Four pairs in 12 levels of a rectangular box, with constant pairing

A grain has 12 twofold levels at ε₁, …, ε₁₂ = 0, 0.7, 2, 3.4, 4.4, 5.2, 6.6, 7.2, 7.6, 8, 9.9, 11. With b_i† creating a pair in level i and n_i = b_i†b_i = 0 or 1, H = Σ 2ε_i n_i − Σ G_ij b_i†b_j, where G_ij = 0.3 for all i and j. Bound the lowest energy E of 8 electrons that are all paired (495 states).

Bounds are rounded outwards (lower ones down, upper ones up). Gaps come from the printed numbers.

The best single filling of four levels gives E ≤ 12.2 − 1.2 = 11. Second-order perturbation theory lowers that by 0.3²/2 + 0.3²/3.6 + 0.3²/4.8 + 0.3²/6.4 + … (32 terms) ≈ 0.318, to 10.682, which the bounds below show to be over E. ⟨H⟩ is linear in the positive matrix P_ij = ⟨b_i†b_j⟩ of trace 4, and a single pair's energies are ≥ −0.53, 1.07, 3.65, 6.44, …, so E ≥ 4·(−0.53) = −2.12. Yang's cap of 4·9/12 = 3 on P's eigenvalues gives E ≥ 3·(−0.53) + 1·1.07 ≥ −0.52.

Projected BCS gives E ≤ 10.5244 and diagonalization gives E ≤ 10.5048, a gain of 0.4952 on the single filling, and gaps are shares of that. Minimizing ⟨H⟩ under more and more conditions that every state obeys (⪰ 0 marks a Gram matrix) gives lower bounds:
(1) P ⪰ 0, ⟨n_i⟩ ≤ 1 and Σ⟨n_i⟩ = 4 (78 moments, 5 s): E ≥ 5.3905, gap 1033%. This optimum has |P(1,2)| = 1.00, above √((1 − ⟨n₁⟩)(1 − ⟨n₂⟩)) = √((1 − 1.00)(1 − 1.00)), which (2) forbids.
(2) Holes, ⟨b_i b_j†⟩ ⪰ 0 (78 moments, 30 ms): E ≥ 10.4846, gap 4.1%.
(3) Positive density matrices for all 66 sets of two levels (144 moments, 0.2 s): E ≥ 10.4846, no gain to these digits.
(4) ⟨n_i n_j⟩ ⪰ 0 and Σ_j ⟨n_i n_j⟩ = 4⟨n_i⟩ (144 moments, 0.2 s): E ≥ 10.4910, gap 2.8%.
(5) The 24 matrices ⟨m b_i†b_j + (1 − m) b_j b_i†⟩ ⪰ 0, with m = n_k or 1 − n_k and i, j ≠ k (144 moments, 0.3 s): E ≥ 10.4910, no gain to these digits.
(6) Both halves of (5) separately, with Σ_(k≠i,j) ⟨n_k b_i†b_j⟩ = 3 P_ij for i ≠ j (804 moments, 0.9 s): E ≥ 10.4971, gap 1.6%.
At (5), dropping (2) gives 10.4811, (3) gives 10.4846 and (4) gives 10.4857.

Some of the moments at some of these optima (uncertified), beside the trial states':
optimum | (1) | (2) | (4) | (6) | projected BCS | diagonalization
⟨n₁⟩ | 1.00 | 0.99 | 0.99 | 0.99 | 0.99 | 0.99
⟨n₂⟩ | 1.00 | 0.99 | 0.99 | 0.99 | 0.99 | 0.99
⟨n₃⟩ | 1.00 | 0.97 | 0.97 | 0.98 | 0.98 | 0.98
⟨n₄⟩ | 0.63 | 0.90 | 0.91 | 0.91 | 0.93 | 0.91
⟨n₅⟩ | 0.16 | 0.08 | 0.07 | 0.07 | 0.05 | 0.07
⟨n₆⟩ | 0.08 | 0.03 | 0.03 | 0.03 | 0.03 | 0.03
⟨n₇⟩ | 0.04 | 0.01 | 0.01 | 0.01 | 0.01 | 0.01
⟨n₈⟩ | 0.03 | 0.01 | 0.01 | 0.01 | 0.01 | 0.01
⟨n₁₂⟩ | 0.01 | 0.003 | 0.003 | 0.003 | 0.002 | 0.002
P(4,1) | 0.80 | 0.03 | 0.03 | 0.03 | 0.03 | 0.03
P(4,3) | 0.80 | 0.05 | 0.04 | 0.04 | 0.04 | 0.04
P(4,5) | 0.32 | 0.23 | 0.23 | 0.22 | 0.18 | 0.21
P(4,6) | 0.23 | 0.14 | 0.13 | 0.13 | 0.12 | 0.13
P(4,12) | 0.07 | 0.03 | 0.03 | 0.03 | 0.04 | 0.03
P's top eigenvalue | 4.00 | 1.17 | 1.16 | 1.15 | 1.14 | 1.14

In all, E is 10.4971 to 10.5048, with the lower bound from step (6), whose own certificate isn't printed. Other sectors are bounded by separate runs of step (6) and of the trial states. A single electron added to level 5 blocks it and brings ε = 4.4, for an energy of 15.0825 to 15.0849, while 4 pairs have 10.4971 to 10.5048 and 5 have 18.8942 to 18.9068. The first minus the mean of the other two, an odd–even difference, is 0.3767 to 0.3893, so an unpaired electron in this level costs energy.